Three spins coupled to two boson modes

X and Z are Pauli matrices, a string is a product of them, and a₁ and a₂ annihilate bosons. Enclose the lowest eigenvalue E₀ of
  (a) H = Z₁Z₂ − 2Z₂Z₃ − X₁ − 3X₂ − 3X₃ + a₁†a₁ + (a₁ + a₁†)(Z₁ + Z₂ + Z₃) + 4a₂†a₂ + (a₂ + a₂†)(Z₂ − Z₃)
  (b) H = Z₁Z₂ − 2Z₂Z₃ − X₁ − 3X₂ − 3X₃ + 2a₁†a₁ + (a₁ + a₁†)(2Z₁ + 2Z₂ + Z₃) + a₂†a₂ + (a₂ + a₂†)(−Z₂ + 2Z₃)
  (c) H = −2Z₁Z₂ − 2Z₂Z₃ − X₁ − 3X₂ − 2X₃ + 2a₁†a₁ + (a₁ + a₁†)(2Z₁ + Z₂ + 2Z₃) + a₂†a₂ + (a₂ + a₂†)(Z₂ + Z₃)
  (d) H = −2Z₁Z₂ + Z₂Z₃ − 2X₁ − 3X₂ − 3X₃ + a₁†a₁ + (a₁ + a₁†)(Z₁ + Z₂ + Z₃) + a₂†a₂ + (a₂ + a₂†)(−Z₂ − Z₃)

Bounds are rounded outwards (lower ones down, upper ones up). Percentages come from the rounded numbers as printed.

(a) A mode of frequency ω that couples to a spin operator Q has ωa†a + (a + a†)Q = ω(a + Q/ω)†(a + Q/ω) − Q²/ω. The first term is nonnegative, and is dropped. Here Q²/ω is
  (Z₁ + Z₂ + Z₃)²/1 = 3 + 2Z₁Z₂ + 2Z₁Z₃ + 2Z₂Z₃, for a₁
  (Z₂ − Z₃)²/4 = 1/2 − (1/2)Z₂Z₃, for a₂
so H ≥ −7/2 + K, with K = −Z₁Z₂ − (7/2)Z₂Z₃ − X₁ − 3X₂ − 3X₃ − 2Z₁Z₃. On any set of mutually anticommuting strings P, Σ⟨P⟩² ≤ 1, because the operator Σ⟨P⟩P has the mean Σ⟨P⟩² and squares to that same number. These inequalities can be added with weights. The weighted sets
  1 × {Z₁Z₂, X₁}
  2 × {X₃, Z₁Z₃}
  3 × {Z₂Z₃, X₂}
  1 × {Z₂Z₃, X₃}
add up to ⟨Z₁Z₂⟩² + 4⟨Z₂Z₃⟩² + ⟨X₁⟩² + 3⟨X₂⟩² + 3⟨X₃⟩² + 2⟨Z₁Z₃⟩² ≤ 7. By Cauchy–Schwarz, with each squared coupling divided by its coefficient in that sum,
  ⟨K⟩² ≤ 7·(1 + (49/4)/4 + 1 + 9/3 + 9/3 + 4/2) = 1463/16,
so E₀ ≥ −13.0623.

For an upper bound, give the spins (⟨Z⟩, ⟨X⟩) = (−0.96, 0.28), (−0.96, 0.28), (−0.96, 0.28), so that ⟨Q⟩ is −2.88 for a₁ and 0 for a₂. A coherent state with a = −⟨Q⟩/ω adds −⟨Q⟩²/ω, and ⟨H⟩ = (−0.96)·(−0.96) − 2·(−0.96)·(−0.96) − 0.28 − 3·0.28 − 3·0.28 − 8.2944 = −11.176.

Hence −13.0623 ≤ E₀ ≤ −11.176, a gap of 17% of the trial energy's depth below the mean over all spin states with no bosons (at 0).

(b) Here Q²/ω is
  (2Z₁ + 2Z₂ + Z₃)²/2 = 9/2 + 4Z₁Z₂ + 2Z₁Z₃ + 2Z₂Z₃, for a₁
  (−Z₂ + 2Z₃)²/1 = 5 − 4Z₂Z₃, for a₂
so H ≥ −19/2 + K, with K = −3Z₁Z₂ − X₁ − 3X₂ − 3X₃ − 2Z₁Z₃. The weighted sets
  1 × {Z₁Z₂, X₁}
  3 × {Z₁Z₂, X₂}
  3 × {X₃, Z₁Z₃}
add up to 4⟨Z₁Z₂⟩² + ⟨X₁⟩² + 3⟨X₂⟩² + 3⟨X₃⟩² + 3⟨Z₁Z₃⟩² ≤ 7. By Cauchy–Schwarz,
  ⟨K⟩² ≤ 7·(9/4 + 1 + 9/3 + 9/3 + 4/3) = 889/12,
so E₀ ≥ −18.1072.

For an upper bound, give the spins (⟨Z⟩, ⟨X⟩) = (−1, 0), (−0.96, 0.28), (−0.96, 0.28), so that ⟨Q⟩ is −4.88 for a₁ and −0.96 for a₂. Then ⟨H⟩ = (−1)·(−0.96) − 2·(−0.96)·(−0.96) − 3·0.28 − 3·0.28 − 0.5·23.8144 − 0.9216 = −15.392.

Hence −18.1072 ≤ E₀ ≤ −15.392, a gap of 18% of the trial energy's depth below the mean over all spin states with no bosons (at 0).

(c) Here Q²/ω is
  (2Z₁ + Z₂ + 2Z₃)²/2 = 9/2 + 2Z₁Z₂ + 4Z₁Z₃ + 2Z₂Z₃, for a₁
  (Z₂ + Z₃)²/1 = 2 + 2Z₂Z₃, for a₂
so H ≥ −13/2 + K, with K = −4Z₁Z₂ − 6Z₂Z₃ − X₁ − 3X₂ − 2X₃ − 4Z₁Z₃. The weighted sets
  2 × {Z₁Z₂, X₁}
  2 × {Z₁Z₂, X₂}
  4 × {X₃, Z₁Z₃}
  5 × {Z₂Z₃, X₂}
  1 × {Z₂Z₃, X₃}
add up to 4⟨Z₁Z₂⟩² + 6⟨Z₂Z₃⟩² + 2⟨X₁⟩² + 7⟨X₂⟩² + 5⟨X₃⟩² + 4⟨Z₁Z₃⟩² ≤ 14. By Cauchy–Schwarz,
  ⟨K⟩² ≤ 14·(16/4 + 36/6 + 1/2 + 9/7 + 4/5 + 16/4) = 1161/5,
so E₀ ≥ −21.7382.

For an upper bound, give the spins (⟨Z⟩, ⟨X⟩) = (−1, 0), (−0.96, 0.28), (−1, 0), so that ⟨Q⟩ is −4.96 for a₁ and −1.96 for a₂. Then ⟨H⟩ = −2·(−1)·(−0.96) − 2·(−0.96)·(−1) − 3·0.28 − 0.5·24.6016 − 3.8416 = −20.8224.

Hence −21.7382 ≤ E₀ ≤ −20.8224, a gap of 4.4% of the trial energy's depth below the mean over all spin states with no bosons (at 0).

(d) Here Q²/ω is
  (Z₁ + Z₂ + Z₃)²/1 = 3 + 2Z₁Z₂ + 2Z₁Z₃ + 2Z₂Z₃, for a₁
  (−Z₂ − Z₃)²/1 = 2 + 2Z₂Z₃, for a₂
so H ≥ −5 + K, with K = −4Z₁Z₂ − 3Z₂Z₃ − 2X₁ − 3X₂ − 3X₃ − 2Z₁Z₃. The weighted sets
  6 × {Z₁Z₂, X₁}
  5 × {Z₁Z₂, X₂}
  5 × {X₃, Z₁Z₃}
  4 × {Z₂Z₃, X₂}
  4 × {Z₂Z₃, X₃}
add up to 11⟨Z₁Z₂⟩² + 8⟨Z₂Z₃⟩² + 6⟨X₁⟩² + 9⟨X₂⟩² + 9⟨X₃⟩² + 5⟨Z₁Z₃⟩² ≤ 24. By Cauchy–Schwarz,
  ⟨K⟩² ≤ 24·(16/11 + 9/8 + 4/6 + 9/9 + 9/9 + 4/5) = 7981/55,
so E₀ ≥ −17.0462.

For an upper bound, give the spins (⟨Z⟩, ⟨X⟩) = (−0.96, 0.28), (−0.96, 0.28), (−0.96, 0.28), so that ⟨Q⟩ is −2.88 for a₁ and 1.92 for a₂. Then ⟨H⟩ = −2·(−0.96)·(−0.96) + (−0.96)·(−0.96) − 2·0.28 − 3·0.28 − 3·0.28 − 8.2944 − 3.6864 = −15.1424.

Hence −17.0462 ≤ E₀ ≤ −15.1424, a gap of 13% of the trial energy's depth below the mean over all spin states with no bosons (at 0).